Hydrogen in a spherical cavity with a Robin wall: Temple and Lehmann bounds

In atomic units, H = −½∇² − 1/r acts in the 3D continuum region r < 8, with ∂ψ/∂r = −½ψ at r = 8. Enclose E, the lowest level with ℓ = 1. Levels are counted within that sector.

Bounds, including intermediate ones, are rounded outwards (lower ones down, upper ones up). Gaps and percentages come from the printed numbers.

If E < ρ ≤ E₂, the second level, then (H − E)(H − ρ) ≥ 0. That gives Temple's E ≥ ⟨H⟩ − variance/(ρ − ⟨H⟩) whenever ⟨H⟩ < ρ. A polynomial with one node whose local energy Hψ/ψ is proved to exceed 0.059 shows that E₂ does too. Rounding down, take ρ = 0.05.

Put r = 8x and write the radial function as r f(x). On 0 < x < 1,
  Hf = [−x f″ − 4f′ − 16f]/(128x).
The measure is x⁴ dx, and f needs f′(1) = −5f(1). The first three basis functions are
  f₁ = 6 − 5x,  Hf₁ = −(19/32)/x + 5/8
  f₂ = 7x − 6x²,  Hf₂ = −(7/32)/x − 13/32 + (3/4)x
  f₃ = 8x² − 7x³,  Hf₃ = −5/8 − (1/64)x + (7/8)x²
i, j | ⟨fᵢ, fⱼ⟩ | ⟨fᵢ, Hfⱼ⟩ | ⟨Hfᵢ, Hfⱼ⟩
1, 1 | 27/35 | −13/192 | 31/3072
1, 2 | 17/28 | −37/840 | 473/61440
2, 2 | 1/2 | −173/6720 | 1411/215040
1, 3 | 125/252 | −41/1344 | 197/30720
2, 3 | 19/45 | −27/1792 | 2689/430080
3, 3 | 181/495 | −113/20160 | 1759/258048

Alone, f₁ has ⟨H⟩ = −455/5184 ≈ −0.087770 and variance 0.0053775. Subtracting 0.0053775/0.13777 ≈ 0.039032 gives E ≥ −0.1269.
The 2×2 secular equation 257280ε² + 3424ε − 2967 = 0 has roots −0.11424 and 0.10094 (rounded up), so E ≤ −0.11424. Lehmann's vector, which maximizes the Temple bound, is near
  f = 2f₁ − f₂ = 12 − 17x + 6x²,
  Hf = −(31/32)/x + 53/32 − (3/4)x,
with ⟨H⟩ = −809/7776 ≈ −0.10404 and variance 0.003117. Subtracting 0.003117/0.1540 ≈ 0.02024 gives E ≥ −0.1243.
The 3×3 secular equation ε³ − 0.408514ε² − 0.0353824ε + 0.00344524 ≈ 0 has roots −0.12075, 0.060917 and 0.46836 (rounded up), so E ≤ −0.12075. Lehmann's vector is near
  f = 4f₁ − 3f₂ + f₃ = 24 − 41x + 26x² − 7x³,
  Hf = −(55/32)/x + 99/32 − (145/64)x + (7/8)x²,
with ⟨H⟩ ≈ −0.10244 and variance 0.003345. Subtracting 0.003345/0.1524 ≈ 0.02195 gives E ≥ −0.1244.

More polynomials close the gap, which is given relative to Δ = E₂ − E ≈ 0.181:
functions | Ritz upper | Temple with Ritz's vector | Lehmann lower | gap/Δ | seconds
1 | −0.087 | −0.127 | −0.127 | 0.22 | 0.001
2 | −0.1142 | −0.1356 | −0.1242 | 0.055 | 0.002
3 | −0.1207 | −0.1267 | −0.1241 | 0.019 | 0.003
4 | −0.12158 | −0.12231 | −0.12225 | 0.0037 | 0.004
6 | −0.1216375 | −0.1216395 | −0.1216391 | 8.8e-6 | 0.006
8 | −0.12163756734 | −0.12163756845 | −0.12163756815 | 4.5e-9 | 0.008

At ρ = 0.05, raising the lower bound from −0.1241 to −0.12163756815 closes 72% of the 3-function gap.

Local-energy bounds on the same level with ∂ψ/∂r = −σψ at r = 8:
σ | lower | upper
0 | −0.14897 | −0.14896
0.1 | −0.13909 | −0.13908
1 | −0.11472 | −0.11471
∞ (ψ = 0) | −0.10446 | −0.10445